Which excitation classes a density-matrix bound needs: InF at 2.4 Å, (8e, 7o)

The bond is stretched from 2.00 to 2.4 Å. H is the Coulomb Hamiltonian of 8 electrons in the 7 natural orbitals of a ¹A₁ CASSCF/def2-SVP (core potential on In) solution, with 11 inner orbitals (6 a₁, 1 a₂, 2 b₁, 2 b₂) kept full. This finite model is defined by its integrals in double precision, and its lower bounds say nothing about the continuum.

Orbitals (C2v labels; main atomic weights; outer means beyond the valence shells):
1 (a₁): F 2sσ
2 (b₁), 3 (b₂): F 2pπ
4 (a₁): σ on F; F 2p 84%, In 5p 11%
5 (a₁): partly outer F pσ
6 (b₁), 7 (b₂): outer F pπ

The determinant Φ with occupations |2222000⟩ lies at −288.5829 hartree. E is H's lowest singlet eigenvalue, in millihartree (mEh) from there, and −E will be called the correlation energy. If operators are sorted by whether each index is filled or empty in Φ, which classes tighten the lower bound?

Energy bounds are rounded outwards (lower ones down, upper ones up). The gaps and percentages that follow come from the printed numbers.

⟨H⟩ is linear in the one- and two-electron density matrices (the moments), so its minimum under conditions that every state obeys is a lower bound, here certified in interval arithmetic. The minimizing moments are called the optimum. With annihilators a, occupations n = a†a and their total N, ⟨B†B⟩ ≥ 0 for any linear combination B of monomials aa (D), a†a† (Q) or a†a (G). For aaa (T1) or a†aa (T2), the three-electron terms cancel in ⟨B†B + BB†⟩ ≥ 0. The moments are spin-invariant, and obey the sum rules ⟨X(N − 8)⟩ = ⟨XS_z⟩ = 0 for X = 1 or a†a.

Full CI (142 ¹A₁ functions) gives a state Ψ with the leading weights |2222000⟩ 0.969, |2121110⟩ 0.0064, |2211101⟩ 0.0064, |2220200⟩ 0.0060, |2112011⟩ 0.0052, |2022020⟩ 0.0030 and occupations 1.999, 1.981, 1.981, 1.974, 0.026, 0.019, 0.019. Ψ proves E ≤ −103.005 and is numerically exact, so a lower bound's gap to that is its own slack. DQG gives E ≥ −105.16 in 0.06 s, a gap of 2.155 mEh, or 2.1% of the correlation energy.

Write o for an annihilator on the filled orbitals 1, 2, 3 and 4, and v for one on the empty 5, 6 and 7. The column Φ has ⟨B†B⟩, or ⟨B†B + BB†⟩, in Φ for a monomial B on distinct spin orbitals. Moments are uncertified. Barring one class of monomials from the B of DQG gives:
class | monomials | Φ | E ≥ without it | factor on the gap
oo (D) | C(8,2) = 28 | 1 | −107.14 | ×1.92
ov (D) | 8×6 = 48 | 0 | −105.19 | ×1.01
vv (D) | C(6,2) = 15 | 0 | −107.14 | ×1.92
o†o† (Q) | C(8,2) = 28 | 0 | −113.07 | ×4.67
o†v† (Q) | 8×6 = 48 | 0 | −106.32 | ×1.54
v†v† (Q) | C(6,2) = 15 | 1 | −111.60 | ×3.99
o†o (G) | 8×8 = 64 | 0 | −111.60 | ×3.99
o†v (G) | 8×6 = 48 | 0 | −615 | ×238
v†o (G) | 6×8 = 48 | 1 | −615 | ×238
v†v (G) | 6×6 = 36 | 0 | −109.17 | ×2.86

Without oo, the optimum violates D, for example on orbitals 4 [σ on F] and 5 [partly outer F pσ]. Take B₁ = a₄↓a₄↑ and B₂ = a₅↓a₅↑.
rounded mean of | Ψ | optimum
B₁†B₁ = n₄↑n₄↓ | 0.9805 | 0.9811
B₂†B₂ = n₅↑n₅↓ | 0.0066 | 0.0066
B₁†B₂ = a†₄↑a†₄↓a₅↓a₅↑ | −0.0780 | −0.0863
In the last column the cross term's size exceeds the Cauchy–Schwarz limit √(0.9811×0.0066) = 0.0805. For B = B₁ + 10B₂, ⟨B†B⟩ = 0.9811 + 100×0.0066 − 20×0.0863 = −0.0849, against 0.0805 in Ψ.

Without o†o†, the optimum violates Q, for example on orbitals 1 [F 2sσ], 4 [σ on F] and 5 [partly outer F pσ]. Take B₁ = a†₅↑a†₅↓, B₂ = a†₄↑a†₄↓ and B₃ = a†₁↑a†₁↓.
rounded mean of | Ψ | optimum
B₁†B₁ = (1−n₅↑)(1−n₅↓) = 1 − n₅↑ − n₅↓ + n₅↑n₅↓ | 0.9802 | 0.9802
B₂†B₂ = (1−n₄↑)(1−n₄↓) = 1 − n₄↑ − n₄↓ + n₄↑n₄↓ | 0.0064 | 0.0065
B₃†B₃ = (1−n₁↑)(1−n₁↓) = 1 − n₁↑ − n₁↓ + n₁↑n₁↓ | 0.0002 | 0.0013
B₁†B₂ = a₅↓a₅↑a†₄↑a†₄↓ = a†₄↑a†₄↓a₅↓a₅↑ | −0.0780 | −0.0885
B₁†B₃ = a₅↓a₅↑a†₁↑a†₁↓ = a†₁↑a†₁↓a₅↓a₅↑ | −0.0080 | −0.0331
B₂†B₃ = a₄↓a₄↑a†₁↑a†₁↓ = a†₁↑a†₁↓a₄↓a₄↑ | 0.0007 | −0.0022
For B = B₁ + 6B₂ + 5B₃, the last column gives ⟨B†B⟩ = 0.9802 + 36×0.0065 + 25×0.0013 − 12×0.0885 − 10×0.0331 − 60×0.0022 = −0.2783, against 0.2416 in Ψ.

Without o†v, the optimum violates G, for example on orbitals 2 [F 2pπ], 4 [σ on F], 5 [partly outer F pσ] and 6 [outer F pπ]. Take B₁ = a†₅↓a₄↓, B₂ = a†₆↓a₂↓ and B₃ = a†₄↑a₅↑.
rounded mean of | Ψ | optimum
B₁†B₁ = n₄↓(1−n₅↓) = n₄↓ − n₄↓n₅↓ | 0.986 | 0.927
B₂†B₂ = n₂↓(1−n₆↓) = n₂↓ − n₂↓n₆↓ | 0.990 | 0.927
B₃†B₃ = (1−n₄↑)n₅↑ = n₅↑ − n₄↑n₅↑ | 0.013 | 0.073
B₁†B₂ = a†₄↓a₅↓a†₆↓a₂↓ = −a†₄↓a†₆↓a₅↓a₂↓ | 0.009 | 0.001
B₁†B₃ = a†₄↓a₅↓a†₄↑a₅↑ = a†₄↑a†₄↓a₅↓a₅↑ | −0.078 | −0.259
B₂†B₃ = a†₂↓a₆↓a†₄↑a₅↑ = −a†₂↓a†₄↑a₆↓a₅↑ | −0.045 | −0.259
For B = B₁ + B₂ + 3B₃, the last column gives ⟨B†B⟩ = 0.927 + 0.927 + 9×0.073 + 2×0.001 − 6×0.259 − 6×0.259 = −0.595, against 1.373 in Ψ.

Now add one three-index class to DQG. An eigenvalue is the least value of a condition's mean square over B with coefficients of norm 1, here at the DQG optimum (– if above −10⁻⁵).
class | monomials | Φ | eigenvalue | E ≥ | gap closed
ooo (T1) | C(8,3) = 56 | 1 | – | −105.16 | 0%
oov (T1) | C(8,2)×6 = 168 | 0 | −0.00037 | −104.903 | 12%
ovv (T1) | 8×C(6,2) = 120 | 0 | −0.00025 | −105.08 | 3.7%
vvv (T1) | C(6,3) = 20 | 1 | – | −105.16 | 0%
o†oo (T2) | 8×C(8,2) = 224 | 0 | −0.00018 | −105.05 | 5.1%
o†ov (T2) | 8×8×6 = 384 | 0 | −0.00020 | −104.791 | 17%
o†vv (T2) | 8×C(6,2) = 120 | 1 | – | −105.16 | 0%
v†oo (T2) | 6×C(8,2) = 168 | 1 | – | −105.16 | 0%
v†ov (T2) | 6×8×6 = 288 | 0 | −0.00039 | −105.06 | 4.6%
v†vv (T2) | 6×C(6,2) = 90 | 0 | – | −105.16 | 0%

Within o†ov, the DQG optimum violates T2, for example on orbitals 1 [F 2sσ] and 6 [outer F pπ]. For B = a†₁↓a₆↑a₁↑ (braces are anticommutators), {B†, B} = n₁↑(1−n₁↓)n₆↑ + (1−n₁↑)n₁↓(1−n₆↑) = n₁↓ − n₁↑n₁↓ + n₁↑n₆↑ − n₁↓n₆↑ has the mean 0.00003 in Ψ, but −0.00007 in that optimum. Alone, this inequality gives E ≥ −105.13, closing 1.4% of the gap.

Two classes in the same B also bring their cross terms. The best six of the 21 pairs within T1 or T2:
pair | their separate shares | E ≥ | gap closed
o†ov with v†oo | 17% and 0% | −104.531 | 29%
o†oo with v†ov | 5.1% and 4.6% | −104.557 | 28%
o†ov with v†vv | 17% and 0% | −104.661 | 23%
o†ov with v†ov | 17% and 4.6% | −104.672 | 23%
o†oo with o†ov | 5.1% and 17% | −104.762 | 18%
o†ov with o†vv | 17% and 0% | −104.790 | 17%

Across o†ov and v†oo, the DQG optimum violates T2, for example on orbitals 1 [F 2sσ], 4 [σ on F] and 5 [partly outer F pσ]. Take B₁ = a†₅↓a₄↑a₁↑, B₂ = a†₄↓a₅↑a₁↑ and B₃ = a†₁↓a₅↑a₁↑.
rounded mean of | Ψ | DQG
{B₁†, B₁} = n₁↑n₄↑(1−n₅↓) + (1−n₁↑)(1−n₄↑)n₅↓ = n₅↓ + n₁↑n₄↑ − n₁↑n₅↓ − n₄↑n₅↓ | 0.98027 | 0.97967
{B₂†, B₂} = n₁↑(1−n₄↓)n₅↑ + (1−n₁↑)n₄↓(1−n₅↑) | 0.00676 | 0.00752
{B₃†, B₃} = n₁↑(1−n₁↓)n₅↑ + (1−n₁↑)n₁↓(1−n₅↑) | 0.00005 | 0.00000
{B₁†, B₂} = −[n₁↑ + (1−n₁↑)]a†₄↑a†₄↓a₅↓a₅↑ = −a†₄↑a†₄↓a₅↓a₅↑ | 0.07798 | 0.08254
{B₁†, B₃} = [n₁↑ + (1−n₁↑)]a†₁↓a†₄↑a₅↓a₅↑ = a†₁↓a†₄↑a₅↓a₅↑ | 0.00188 | 0.00247
{B₂†, B₃} = −[n₁↑n₅↑ − (1−n₁↑)(1−n₅↑)]a†₁↓a₄↓ = (1 − n₁↑ − n₅↑)a†₁↓a₄↓ | 0.00020 | 0.00045
For B = B₁ − 11B₂ + 29B₃, the last column gives ⟨B†B + BB†⟩ = 0.97967 + 121×0.00752 + 841×0.00000 − 22×0.08254 + 58×0.00247 − 638×0.00045 = −0.07013, against 0.10616 in Ψ. Alone, this 3×3 block gains next to nothing.

Across o†oo and v†ov, the DQG optimum violates T2, for example on orbitals 2, 3 [F 2pπ] and 6, 7 [outer F pπ]. Take B₁ = a†₃↓a₃↑a₂↓ and B₂ = a†₆↑a₇↑a₃↑.
rounded mean of | Ψ | DQG
{B₁†, B₁} = n₂↓n₃↑(1−n₃↓) + (1−n₂↓)(1−n₃↑)n₃↓ = n₃↓ + n₂↓n₃↑ − n₂↓n₃↓ − n₃↑n₃↓ | 0.00671 | 0.00698
{B₂†, B₂} = n₃↑(1−n₆↑)n₇↑ + (1−n₃↑)n₆↑(1−n₇↑) | 0.00050 | −0.00004
{B₁†, B₂} = −[n₃↑ + (1−n₃↑)]a†₂↓a†₆↑a₇↑a₃↓ = −a†₂↓a†₆↑a₇↑a₃↓ | 0.00050 | 0.00086
The last column's −0.00004 for B₂ is already impossible, and the cross term makes it worse. For B = B₁ − 5B₂, ⟨B†B + BB†⟩ = 0.00698 − 25×0.00004 − 10×0.00086 = −0.00262, against 0.01421 in Ψ. Alone, this 2×2 block gains next to nothing.

From the best pair, classes are added according to the eigenvalue that they expose at the last optimum.
added | eigenvalue | spin-adapted operators | E ≥ | gap over −E | DQG gap closed | seconds
o†ov, v†oo | −0.00029 | 210 | −104.531 | 1.5% | 29% | 0.1
v†vv | −0.00019 | 246 | −104.091 | 1.1% | 50% | 0.2
v†ov | −0.00038 | 354 | −103.400 | 0.38% | 82% | 0.3
o†oo | −0.00007 | 442 | −103.302 | 0.29% | 86% | 0.4
o†vv | −0.00003 | 490 | −103.241 | 0.23% | 89% | 0.5
ooo, oov, ovv, vvv | not calculated | 637 | −103.241 | 0.23% | 89% | 0.6

With 33% of the operators, o†ov and v†oo bring 33% of what all of T1 and T2 bring.